O(3) quantum rotors on the two-leg ladder

Each site of the infinite two-leg ladder has a unit vector n with 3 components, whose squared angular momentum L² has levels l(l + 1). A site has 2 leg bonds and 1 rung bond.
H = ½ Σ L_i² − (3/2) Σ_leg n_i·n_j − (9/2) Σ_rung n_i·n_j.
Bound the ground-state energy per site, e.

Bounds are rounded outwards (lower ones down, upper ones up). Gaps come from the printed bounds.

Write the coupling as −(15/4)n·γn, where the matrix γ has 0.2 on leg bonds and 0.6 on rung bonds. Then −1 ≤ γ ≤ 1, and dropping L² gives e ≥ −15/4. Next give each bond the share |γ_ij| of its ends' kinetic energy. Its ground state is rotation invariant, and there it is |γ_ij| times the pendulum L² − (15/2) cos θ, with cos θ = n_i·n_j, which is tridiagonal on the zonal harmonics C_l, since cos θ C_l = ((l + 1)C_(l+1) + l C_(l−1))/(2l + 1). Its off-diagonal entries are negative, so putting any positive numbers in place of the C_l bounds it by the least ratio of a row's value to its C_l. Successive ratios C_l/C_(l−1) = 0.553, 0.326, 0.209, 0.167, 1, 1, … give at least −4.152. The shares add up to ½ per site, so e ≥ −2.076.

Completing a square gives L_i² ≥ div F_i − F_i² for any tangent field F_i. For a matrix B = b(γ), let F_i be the part of (Bn)_i tangent to the sphere, and s = n_i·(Bn)_i. Then L_i² ≥ 2(B_ii − s) + s² − (Bn)_i², and s² − 2s ≥ −1. What is left of H is a quadratic form in unit vectors, which its extreme eigenvalue bounds, so
e ≥ tr b − 1/2 − ½ max(b² + (15/2)γ),
with the trace taken per site and the maximum over −1 ≤ γ ≤ 1. Closed walks, with steps u = 0.2 and v = 0.6, give tr γ² = 2u² + v² = 0.44, tr γ⁴ = 6u⁴ + 12u²v² + v⁴ = 0.312 and tr γ⁶ = 20u⁶ + 90u⁴v² + 30u²v⁴ + v⁶ = 0.255296, while tr γ = tr γ³ = tr γ⁵ = 0.
b = 2.23 − 1.68γ has tr b = 2.23 and b² + (15/2)γ = 4.9729 + 0.0072γ + 2.8224γ² ≤ 7.803, so e ≥ −2.172.
b = 2.69 − 1.68γ − 0.62γ² has tr b = 2.4172 and b² + (15/2)γ = 7.2361 − 1.5384γ − 0.5132γ² + 2.0832γ³ + 0.3844γ⁴ ≤ 7.653, so e ≥ −1.910.
b = 2.75 − 1.36γ − 0.67γ² − 0.44γ³ has tr b = 2.4552 and b² + (15/2)γ = 7.5625 + 0.02γ − 1.8354γ² − 0.5976γ³ + 1.6457γ⁴ + 0.5896γ⁵ + 0.1936γ⁶ ≤ 7.579, so e ≥ −1.835.
The spherical model's b = √(7.5 − (15/2)γ) has tr b ≥ 2.5047 by Gauss quadrature, so e ≥ −1.746, which is the spin-wave energy less 1/2.

From above, independent rotors with |ψ|² = exp(κ cos θ) have ⟨cos θ⟩ = m(κ) = coth κ − 1/κ and energy ¼κm − (15/4)m². At κ = 4.9, m = 0.79603 and e ≤ −1.401. If |ψ|² is the distribution of the directions of correlated Gaussian vectors, the bound is only −1.173.

The table collects the lower bounds, by the degree of b. Gaps to −1.401 are relative to the best trial state's |e|, 1.401.
method | e ≥ | gap | seconds
single bonds | −2.076 | 48% | –
degree 1 | −2.172 | 55% | 0.007
degree 2 | −1.910 | 36% | 0.007
degree 3 | −1.835 | 31% | 0.01
degree 5 | −1.779 | 27% | 0.02
degree 8 | −1.760 | 26% | 0.07
square root | −1.746 | 25% | 0.1
So −1.746 ≤ e ≤ −1.401. Second-order perturbation theory gives −(9/4 + 1/2 × 81/4)/6 ≈ −2.063, below the proved floor. Spin waves give −15/4 + 2.505 ≈ −1.25, above a trial state.

With N components, the coupling scaled as N(N − 1), and the better lower bound's gap relative to the size of the upper bound:
N | factor | e ≥ (bonds) | e ≥ (square root) | e ≤ | state | gap
2 | 1/3 | −0.726 | −0.652 | −0.518 | product | 26%
5 | 10/3 | −6.68 | −5.36 | −4.30 | product | 25%
9 | 12 | −23.50 | −18.30 | −16.17 | Gaussian | 13%
16 | 40 | −77.49 | −59.31 | −55.38 | Gaussian | 7.1%
32 | 496/3 | −317.70 | −240.89 | −232.73 | Gaussian | 3.5%